Bottom of the lowest band, from local energies, in a tetragonal lattice with space group P4₂2₁2

A particle in the infinite continuum has H = −∇² + V, where

V = −0.3 C₁ + 0.5 C₂ + 0.2 C₃
C₁ = cos x cos z + cos y cos z
C₂ = sin x sin y cos z
C₃ = cos 2x sin z − cos 2y sin z

The coordinates are the phases bᵢ·r of the cell's reciprocal basis, so ∇² = ∂x² + ∂y² + 1.5∂z², with energies in units of ħ²b₁²/2m. Reciprocal vectors G = (h, j, l) have integer entries, and |G|² = h² + j² + 1.5l². Bound the least energy E₀, which is measured from V's mean.

Bounds and percentage ranges are rounded outwards (lower limits down, upper ones up). Percentages come from the printed numbers.

Term by term V ≥ −(0.3×2 + 0.5×1 + 0.2×2) = −1.5, and subdividing the cell proves V ≥ v = −0.681. To improve on E₀ ≥ −0.681, write H = (∇ + ∇S)†·(∇ + ∇S) + ε, with S real and periodic. Here ε = V + ∇²S − |∇S|² is the local energy of exp(−S). The first term is nonnegative and annihilates exp(−S), so min ε ≤ E₀ ≤ max ε (Barta).

Build S from C₁, C₂ and C₃. Each symmetrized wave C below has −∇²C = tC, so its coefficient in ∇Cᵢ·∇Cⱼ is that in CᵢCⱼ times (tᵢ + tⱼ − t)/2.

wave | t | size at most
C₁ | 2.5 | 2
C₂ | 3.5 | 1
C₃ | 5.5 | 2
C₄ = cos x cos y | 2 | 1
C₅ = cos 2x + cos 2y | 4 | 2
C₆ = sin 2x sin y + sin x sin 2y | 5 | 2
C₇ = cos 2z | 6 | 1
C₈ = cos x sin 2z − cos y sin 2z | 7 | 2
C₉ = cos 2x cos 2y | 8 | 1
C₁₀ = cos x cos y cos 2z | 8 | 1
C₁₁ = cos 2x cos 2z + cos 2y cos 2z | 10 | 2
C₁₂ = sin 2x sin y cos 2z + sin x sin 2y cos 2z | 11 | 2
C₁₃ = cos 2x cos y sin 2z − cos x cos 2y sin 2z | 11 | 2
C₁₄ = cos 2x cos 2y cos 2z | 14 | 1
C₁₅ = cos 3x sin 2z − cos 3y sin 2z | 15 | 2
C₁₆ = cos 4x + cos 4y | 16 | 2
C₁₇ = sin 3x sin y sin 2z − sin x sin 3y sin 2z | 16 | 2
C₁₈ = cos 4x cos 2z + cos 4y cos 2z | 22 | 2

C₁² = 1/2 + C₄ + (1/4) C₅ + (1/2) C₇ + C₁₀ + (1/4) C₁₁, so |∇C₁|² = 5/4 + (3/2) C₄ + (1/8) C₅ − (1/4) C₇ − (3/2) C₁₀ − (5/8) C₁₁
C₁C₂ = (1/4) C₆ + (1/4) C₁₂, so ∇C₁·∇C₂ = (1/8) C₆ − (5/8) C₁₂
C₁C₃ = (1/4) C₈ + (1/2) C₁₃ + (1/4) C₁₅, so ∇C₁·∇C₃ = (1/8) C₈ − (3/4) C₁₃ − (7/8) C₁₅
C₂² = 1/8 − (1/8) C₅ + (1/8) C₇ + (1/8) C₉ − (1/8) C₁₁ + (1/8) C₁₄, so |∇C₂|² = 7/16 − (3/16) C₅ + (1/16) C₇ − (1/16) C₉ + (3/16) C₁₁ − (7/16) C₁₄
C₂C₃ = (1/4) C₁₇, so ∇C₂·∇C₃ = −(7/8) C₁₇
C₃² = 1/2 − (1/2) C₇ − C₉ + C₁₄ + (1/4) C₁₆ − (1/4) C₁₈, so |∇C₃|² = 11/4 − (5/4) C₇ − (3/2) C₉ − (3/2) C₁₄ − (5/8) C₁₆ + (11/8) C₁₈

For S = s₁C₁ + s₂C₂ + s₃C₃, ε has mean −1.25 s₁² − 0.4375 s₂² − 2.75 s₃², and its terms include C₁ times −0.3 − 2.5 s₁, C₂ times 0.5 − 3.5 s₂ and C₃ times 0.2 − 5.5 s₃.

The coefficients −0.12, 1/7 and 2/55 would make ∇²S cancel V. Tuned for a term-by-term estimate, S = −0.12 C₁ + 0.14 C₂ + 0.036 C₃ gives
ε = −0.030139 + 0.01 C₂ + 0.002 C₃ − 0.0216 C₄ + 0.001875 C₅ + 0.0042 C₆ + 0.003995 C₇ + 0.00108 C₈ + 0.003169 C₉ + 0.0216 C₁₀ + 0.005325 C₁₁ − 0.021 C₁₂ − 0.00648 C₁₃ + 0.010519 C₁₄ − 0.00756 C₁₅ + 0.00081 C₁₆ + 0.00882 C₁₇ − 0.001782 C₁₈.
The waves add up to at most 0.19275 in size, so E₀ ≥ −0.2229.

Tuned for the true minimum, S = −0.11 C₁ + 0.14 C₂ + 0.034 C₃ gives
ε = −0.026879 − 0.025 C₁ + 0.01 C₂ + 0.013 C₃ − 0.01815 C₄ + 0.0021625 C₅ + 0.00385 C₆ + 0.003245 C₇ + 0.000935 C₈ + 0.002959 C₉ + 0.01815 C₁₀ + 0.0038875 C₁₁ − 0.01925 C₁₂ − 0.00561 C₁₃ + 0.010309 C₁₄ − 0.006545 C₁₅ + 0.0007225 C₁₆ + 0.00833 C₁₇ − 0.0015895 C₁₈.
Subdivision proves −0.0915 ≤ ε ≤ 0.051 everywhere.

Since min ε is concave in S, it can be maximized numerically, and then proved by subdivision. The listed waves join S in order of their terms' sizes in the last ε above. The shortfall is measured from the upper end of −0.030573 ≤ E₀ ≤ −0.030572, which Ritz's method and a Schur complement give in 501 fully symmetric functions (the ground state is positive, so it has that symmetry).

waves in S | rounded coefficients of C₁, C₂, C₃ | E₀ ≥ | relative shortfall | time
C₁, C₂ and C₃ | −0.11, 0.15, 0.034 | −0.0910 | 198% | 0.2 s
+ C₄, C₁₂ | −0.12, 0.14, 0.035 | −0.0570 | 86% | 0.6 s
+ C₁₀, C₁₅, C₁₇ | −0.12, 0.14, 0.036 | −0.0457 | 49% | 2.5 s
+ C₅, C₆, C₁₁, C₁₃, C₁₄ | −0.12, 0.14, 0.036 | −0.0402 | 31% | 3.8 s
+ C₇, C₈, C₉, C₁₆, C₁₈ | −0.12, 0.14, 0.036 | −0.0338 | 11% | 0.8 s
+ 18 more from the previous row's ε | −0.12, 0.14, 0.036 | −0.03122 | 2.1% | 1.3 s

Add one wave to C₁, C₂ and C₃ and optimize again, for six of the 15 others. C₄ with a rounded coefficient of −0.027 gives E₀ ≥ −0.0694 (removing 36% of the shortfall), C₁₀ with 0.0057 gives −0.0719 (32%) and C₁₂ with −0.0017 gives −0.0807 (17%). C₁₃, C₁₅ and C₁₇ each remove little or nothing.

Second-order perturbation theory gives −0.3²×(1/2)/2.5 − 0.5²×(1/8)/3.5 − 0.2²×(1/2)/5.5 ≈ −0.0305649, which is provably too high, by 0.023% to 0.027% of |E₀|.